Energy bounds for the spin-1 Heisenberg chain with bonds from the substitution A → AABB, B → AA

An infinite chain has spins Sₙ of length 1 (ħ = 1). A bond of type A adds −Sₙ·Sₙ₊₁ to H, and one of type B adds Sₙ·Sₙ₊₁. The letters are those of the infinite word that A → AABB, B → AA generates. Bound the ground-state energy per site, e.

Bounds are rounded outwards (lower ones down, upper ones up). Gaps come from the printed bounds.

The word begins AABBAABBAAAAAABBAABBAAAA. The letter counts transform by [[2, 2], [2, 0]], with leading eigenvalue 1 + √5, so A and B have frequencies (−1 + √5)/2 and (3 − √5)/2. Counting longer words in the substituted ones gives theirs likewise. Share each term equally among the windows of three spins that hold it. H is the sum of the windows' operators, so e is at least the mean of their lowest levels.

bonds | frequency | operator | lowest level
AA | (−5 + 3√5)/4 | −0.5 S₁·S₂ − 0.5 S₂·S₃ | −1
AB | (3 − √5)/4 | −0.5 S₁·S₂ + 0.5 S₂·S₃ | −√7/2 ≈ −1.3229
BA | (3 − √5)/4 | 0.5 S₁·S₂ − 0.5 S₂·S₃ | −√7/2 ≈ −1.3229
BB | (3 − √5)/4 | 0.5 S₁·S₂ + 0.5 S₂·S₃ | −1.5

So e ≥ −1.2189.

On four spins equal shares give −1.1875. Shares may depend on the word, if they still add up along the chain. These optimized and rounded ones do better:

bonds | frequency | operator | lowest level
AAA | −2 + √5 | −S₂·S₃ | −1
AAB | (3 − √5)/4 | 0 | 0
ABB | (3 − √5)/4 | −S₁·S₂ + 0.6 S₂·S₃ + 0.4 S₃·S₄ | −2.3980
BAA | (3 − √5)/4 | 0 | 0
BBA | (3 − √5)/4 | 0.4 S₁·S₂ + 0.6 S₂·S₃ − S₃·S₄ | −2.3980

So e ≥ −1.1521.

On five spins equal shares give −1.1767. These optimized and rounded ones do better:

bonds | frequency | operator | lowest level
AAAA | (−6 + 3√5)/4 | −0.5 S₂·S₃ − 0.5 S₃·S₄ | −1
AAAB | (−2 + √5)/4 | −0.5 S₂·S₃ | −0.5
AABB | (3 − √5)/4 | 0 | 0
ABBA | (3 − √5)/4 | −S₁·S₂ + S₂·S₃ + S₃·S₄ − S₄·S₅ | −4.7457
BAAA | (−2 + √5)/4 | −0.5 S₃·S₄ | −0.5
BAAB | (5 − 2√5)/4 | 0 | 0
BBAA | (3 − √5)/4 | 0 | 0

So e ≥ −1.1425.

From above, cut the chain into blocks in symmetrized ground states, so that cut bonds average to zero. For example, open blocks have ground energies −1.000 for A, −2.000 for B, −3.000 for AAA, −3.602 for AAB and −3.871 for ABB. Optimized cuts give e ≤ −0.690 for blocks of up to 2 spins, −0.916 for 4, −0.977 for 6, −1.027 for 8 and −1.042 for 10. With up to six, the main blocks are AABBA (28% of the spins), BBAAA (22%) and ABBAA (14%). After 6 substitutions A and B become blocks of 1344 and 832 spins that tile the chain with the frequencies of A and B. On them, matrix-product states of bond dimension 16 have energies of at most −1529.79 and −947.62, so the mean energy over the mean length gives e ≤ −1.1384.

In the optimized lower bounds below, each window may pass to the next any operator on their common spins, which can beat the shares printed above. A gap is the distance to −1.1384, as a fraction of |e| ≈ 1.1384.

spins | words | equal shares | gap | optimized | gap | time
3 | 4 | −1.2189 | 7.1% | −1.2189 | 7.1% | 0.2 s
4 | 5 | −1.1875 | 4.3% | −1.152 | 1.2% | 0.4 s
5 | 7 | −1.1767 | 3.4% | −1.1425 | 0.36% | 1 s
6 | 9 | −1.169 | 2.7% | −1.1409 | 0.22% | 6 s

Hence −1.1409 ≤ e ≤ −1.1384. The lower bound comes from the optimized windows of six spins in this table, by a separate certificate that is not printed.